Contact wells on a ring

(a) A particle on a ring of length 5 has H = −d²/dx² − Σgᵢδ(x − xᵢ) (ħ²/2m = 1), with g = (1/2, 1, 2, 2) at the points 0, 1, 3, 4. Enclose the lowest energy E₀.
(b) As in (a), with g = (1/2, 3, 2, 2).

Bounds are rounded outwards (lower ones down, upper ones up). Gaps and percentages come from the rounded numbers as printed.

(a) At fixed values v on the wells, the least ∫(ψ′² + κ²ψ²) is κv·Mv. A stretch of length L adds coth κL to M's diagonal at both ends and −1/sinh κL between them. So E₀ ≥ −κ² exactly when κM − diag g ≥ 0, and as no off-diagonal entry is positive it is enough that κ(Mv)ᵢ ≥ gᵢvᵢ for one positive v. Rational e^κ makes M rational.

κ = ln 5 gives (coth, 1/sinh) = (13/12, 5/12) for L = 1 and (313/312, 25/312) for L = 2. With v = (1, 1, 1, 1),
  (4/3) ln 5 ≥ 1/2, as (Mv)₁ = 13/6 − 5/12 − 5/12 = 4/3
  (62/39) ln 5 ≥ 1, as (Mv)₂ = −5/12 + 217/104 − 25/312 = 62/39
  (62/39) ln 5 ≥ 2, as (Mv)₃ = −25/312 + 217/104 − 5/12 = 62/39
  (4/3) ln 5 ≥ 2, as (Mv)₄ = −5/12 − 5/12 + 13/6 = 4/3
so E₀ ≥ −ln²5 > −2.591.

κ = ln 4 gives (coth, 1/sinh) = (17/15, 8/15) for L = 1 and (257/255, 32/255) for L = 2. With v = (1, 1, 2, 2),
  (2/3) ln 4 ≥ 1/2, as (Mv)₁ = 34/15 − 8/15 − 16/15 = 2/3
  (346/255) ln 4 ≥ 1, as (Mv)₂ = −8/15 + 182/85 − 64/255 = 346/255
  (788/255) ln 4 ≥ 4, as (Mv)₃ = −32/255 + 364/85 − 16/15 = 788/255
  (44/15) ln 4 ≥ 4, as (Mv)₄ = −8/15 − 16/15 + 68/15 = 44/15
so E₀ ≥ −ln²4 > −1.922.

κ = ln(11/3) gives (coth, 1/sinh) = (65/56, 33/56) for L = 1 and (7361/7280, 1089/7280) for L = 2. Then v = (1, 1, 3, 3) has Mv = (−1/28, 4127/3640, 2391/520, 129/28), and κv·Mv = (−1/28 + 4127/3640 + 7173/520 + 387/28) ln(11/3) < 1/2 + 1 + 18 + 18 = Σgv². So E₀ ≤ −ln²(11/3) < −1.688.

So −1.922 ≤ E₀ ≤ −1.688, a gap of 14% of |E₀|. Numerically (uncertified) E₀ ≈ −1.7128. On the same scale the lower bounds −2.591 and −1.922 miss it by 51% and 12%, and the upper by 1.4%.

(b) κ = ln 7 gives (coth, 1/sinh) = (25/24, 7/24) for L = 1 and (1201/1200, 49/1200) for L = 2. With v = (1, 1, 1, 1),
  (3/2) ln 7 ≥ 1/2, as (Mv)₁ = 25/12 − 7/24 − 7/24 = 3/2
  (171/100) ln 7 ≥ 3, as (Mv)₂ = −7/24 + 817/400 − 49/1200 = 171/100
  (171/100) ln 7 ≥ 2, as (Mv)₃ = −49/1200 + 817/400 − 7/24 = 171/100
  (3/2) ln 7 ≥ 2, as (Mv)₄ = −7/24 − 7/24 + 25/12 = 3/2
so E₀ ≥ −ln²7 > −3.79.

κ = ln 5 gives (coth, 1/sinh) = (13/12, 5/12) for L = 1 and (313/312, 25/312) for L = 2. With v = (1, 3, 1, 1),
  (1/2) ln 5 ≥ 1/2, as (Mv)₁ = 13/6 − 5/4 − 5/12 = 1/2
  (899/156) ln 5 ≥ 9, as (Mv)₂ = −5/12 + 651/104 − 25/312 = 899/156
  (223/156) ln 5 ≥ 2, as (Mv)₃ = −25/104 + 217/104 − 5/12 = 223/156
  (4/3) ln 5 ≥ 2, as (Mv)₄ = −5/12 − 5/12 + 13/6 = 4/3
so E₀ ≥ −ln²5 > −2.60.

κ = ln(9/2) gives (coth, 1/sinh) = (85/77, 36/77) for L = 1 and (6577/6545, 648/6545) for L = 2. Then v = (1, 2, 1, 1) has Mv = (62/77, 23896/6545, 9446/6545, 14/11), and κv·Mv = (62/77 + 47792/6545 + 9446/6545 + 14/11) ln(9/2) < 1/2 + 12 + 2 + 2 = Σgv². So E₀ ≤ −ln²(9/2) < −2.26.

So −2.60 ≤ E₀ ≤ −2.26, a gap of 14% of |E₀|. Numerically (uncertified) E₀ ≈ −2.397. On the same scale the lower bounds −3.79 and −2.60 miss it by 58% and 8.5%, and the upper by 5.7%.